Weighted clusters for the spin-1/2 XXZ model on the maple-leaf lattice, J = (1, 1, 1), Δ = 2

Spins 1/2 sit on the infinite maple-leaf lattice (3⁴.6). Its 2D cell has six sites (A1 to A6), and A4(0,−1) is A4 shifted by (0,−1) cells. Each cell's 15 bonds form three symmetry classes:
class 1, J₁ = 1: A1–A2, A1–A5, A2–A5, A3–A4, A3–A6, A4–A6 (making triangles)
class 2, J₂ = 1: A1–A4(0,−1), A2–A6, A3–A5(−1,0) (making dimers)
class 3, J₃ = 1: A1–A3(1,0), A1–A6(0,−1), A2–A3, A2–A4(0,−1), A4–A5(−1,0), A5–A6 (making hexagons)
H = Σ J (SˣᵢSˣⱼ + SʸᵢSʸⱼ + Δ SᶻᵢSᶻⱼ) counts each bond once, with Δ = 2 and ħ = 1. Bound the ground-state energy per site, e.

Bounds are rounded outwards (lower ones down, upper ones up). Gaps and percentages come from the printed numbers.

Let t₁, t₂, t₃ be the means of ⟨SˣSˣ + SʸSʸ⟩ over each class and z₁, z₂, z₃ those of ⟨SᶻSᶻ⟩ over each class. Then e = t₁ + 0.5 t₂ + t₃ + 2z₁ + z₂ + 2z₃. One bond splits by its total Sᶻ, with levels −1, 0, 0.5. Term by term, e ≥ −(5/2) × 1 = −2.5000.

Any state bounds e from above. These repeat a unit along the given cell vectors, perhaps with commuting or disjoint gates on top, so that interval arithmetic can evaluate them on the infinite lattice.
optimized unit | repeated by | e ≤
twelve unentangled spins | (1,2) (1,0) | −0.5833
twelve spins with 30 commuting gates exp(−iθSᶻSᶻ), one a bond, in local axes | (1,2) (1,0) | −0.7026
one 16-site and one 8-site cluster | (2,0) (1,2) | −0.6810
one 16-site and one 8-site cluster joined by five 4-site gates | (2,0) (1,2) | −0.7140

For Anderson's cluster bound, spread one cell's total couplings, 6 for t₁, 3 for t₂, 6 for t₃, 12 for z₁, 6 for z₂ and 12 for z₃, over the matching terms in a cluster, to make an operator W. Averaged over its symmetry copies, ⟨W⟩ = 6e in the ground state, so e ≥ λ/6 for its lowest eigenvalue λ. The weights can be tuned, and other terms added with weights that cancel over equivalent places, since neither changes that average. These are six of 50 clusters tried with tuned weights, each the best trade-off of bound and simplicity in its size range, except V, picked as a weaker contrast:
I, A1 with four of its five neighbours: A1, A3(1,0), A5, A2, A6(0,−1)
II, A1 with its five neighbours and one further site: A1, A3(1,0), A5, A2, A4(0,−1), A6(0,−1), A5(0,−1)
III, a class-1 triangle with its six neighbours: A1, A2, A5, A6, A3(1,0), A4(0,−1), A3, A4(1,0), A6(0,−1)
IV, A1 with its five neighbours and six further sites: A1, A3(1,0), A5, A2, A4(0,−1), A6(0,−1), A4(1,0), A6(1,0), A2(1,0), A3(0,−1), A2(0,−1), A5(0,−1)
V, a class-3 hexagon with six of its twelve neighbours: A1, A3(1,0), A2(1,0), A4(1,−1), A5(0,−1), A6(0,−1), A5, A1(1,0), A2(0,−1), A4(0,−1), A6(1,0), A3(1,−1)
VI, A1 with its five neighbours and eight further sites: A1, A3(1,0), A5, A2, A4(0,−1), A6(0,−1), A4(1,0), A6(1,0), A2(1,0), A3(0,−1), A2(0,−1), A5(0,−1), A6, A3

The table has certified lower bounds on e, with the number of free weights in brackets. The gap is from a row's best bound to the best trial state's energy, relative to that energy's magnitude, 0.7140.
cluster | sites | bonds by class | equal weights | tuned weights | added pair terms | added four-site terms | gap | seconds
I | 5 | 3+1+2 | −1.2253 | −0.8729 (6) | none free | none free | 22% | 0.1
II | 7 | 4+2+4 | −0.9965 | −0.8249 (14) | −0.8210 (20) | −0.8103 (42) | 13% | 0.5
III | 9 | 6+3+6 | −0.8677 | −0.8050 (4) | none free | −0.8044 (6) | 13% | 0.4
IV | 12 | 10+4+7 | −0.9565 | −0.7876 (36) | −0.7785 (90) | not run | 9.0% | 16
V | 12 | 6+6+6 | −1.0583 | none free | none free | not run | 48% | 0.3
VI | 14 | 11+5+9 | −0.9103 | −0.7773 (44) | not run | not run | 8.9% | 31
On VI, tuned weights close 68% of the gap from −0.9103. The 9 sites of III beat the 12 of V by 0.2539.

Number the sites of III from 1 to 9. Each row's terms share its weight evenly.
for | terms | equal weight | mean in a ground state of that W | tuned weight
t₁ | 1–2, 1–3, 2–3 | 3 | −0.099 | 5
t₁ | 4–7, 5–8, 6–9 | 3 | −0.271 | 1
t₂ | 1–6, 2–4, 3–5 | 3 | 0.022 | 3
t₃ | 1–5, 2–6, 3–4 | 3 | −0.262 | 2.7
t₃ | 1–9, 2–7, 3–8 | 3 | −0.169 | 3.3
z₁ | 1–2, 1–3, 2–3 | 6 | −0.069 | 10.1
z₁ | 4–7, 5–8, 6–9 | 6 | −0.159 | 1.9
z₂ | 1–6, 2–4, 3–5 | 6 | 0.036 | 6
z₃ | 1–5, 2–6, 3–4 | 6 | −0.172 | 7.4
z₃ | 1–9, 2–7, 3–8 | 6 | −0.115 | 4.6
Equal weights let z₁ be −0.159 on 4–7 but −0.069 on the equivalent 1–2. Tuning gives these two terms the weights 0.63 and 3.4, and both means become −0.073 in a mixture of the tuned W's lowest states. For total Sᶻ = 1/2, 3/2, 5/2, 7/2, 9/2, W's lowest levels are −4.8300, −4.5030, −3.2730, 0.2050, 7.5000. With these rounded weights, interval Cholesky factorization proves W ≥ −4.8300, so e ≥ −0.8050.

The best lower bound is the table's entry for VI with tuned weights, whose certificate isn't printed. So −0.7773 ≤ e ≤ −0.7140, which is 0.1307 to 0.1940 below the unentangled state's −0.5833. Diagonalizing 12 sites with periods (1,2) (1,0) gives an uncertified −0.7255.
uncertified mean | optimum of cluster VI | best trial state | difference × coefficient in e
t₁ | −0.0960 | −0.0787 | 0.0173
t₂ | −0.0139 | −0.0134 | 0.0003
t₃ | −0.2148 | −0.1418 | 0.0730
z₁ | −0.0730 | −0.0734 | −0.0008
z₂ | 0.0158 | 0.0466 | 0.0308
z₃ | −0.1646 | −0.1933 | −0.0574
The last column adds up to 0.0632, which differs from cluster VI's gap of 0.0633 owing to rounding.

Retuning cluster IV, without added terms, at other values of Δ gives these bounds, beside some of its uncertified means:
Δ | e ≥ | z₁ | z₂ | z₃
0.5 | −0.4869 | −0.05 | −0.01 | −0.11
1 | −0.5769 | −0.06 | −0.01 | −0.12
1.5 | −0.6780 | −0.07 | −0.001 | −0.14
2.5 | −0.9040 | −0.08 | 0.02 | −0.17
3 | −1.0259 | −0.08 | 0.03 | −0.19
4 | −1.2820 | −0.08 | 0.05 | −0.21
Used as a trial state at another Δ, the original ground state has energy e + (z₁ + 0.5 z₂ + z₃)(Δ − 2), which can't be below that row's bound. Since e ≤ −0.7140, Δ = 4 gives z₁ + 0.5 z₂ + z₃ ≥ (−1.2820 + 0.7140)/2 ≥ −0.284 and Δ = 0.5 gives z₁ + 0.5 z₂ + z₃ ≤ (−0.4869 + 0.7140)/(−1.5) ≤ −0.151.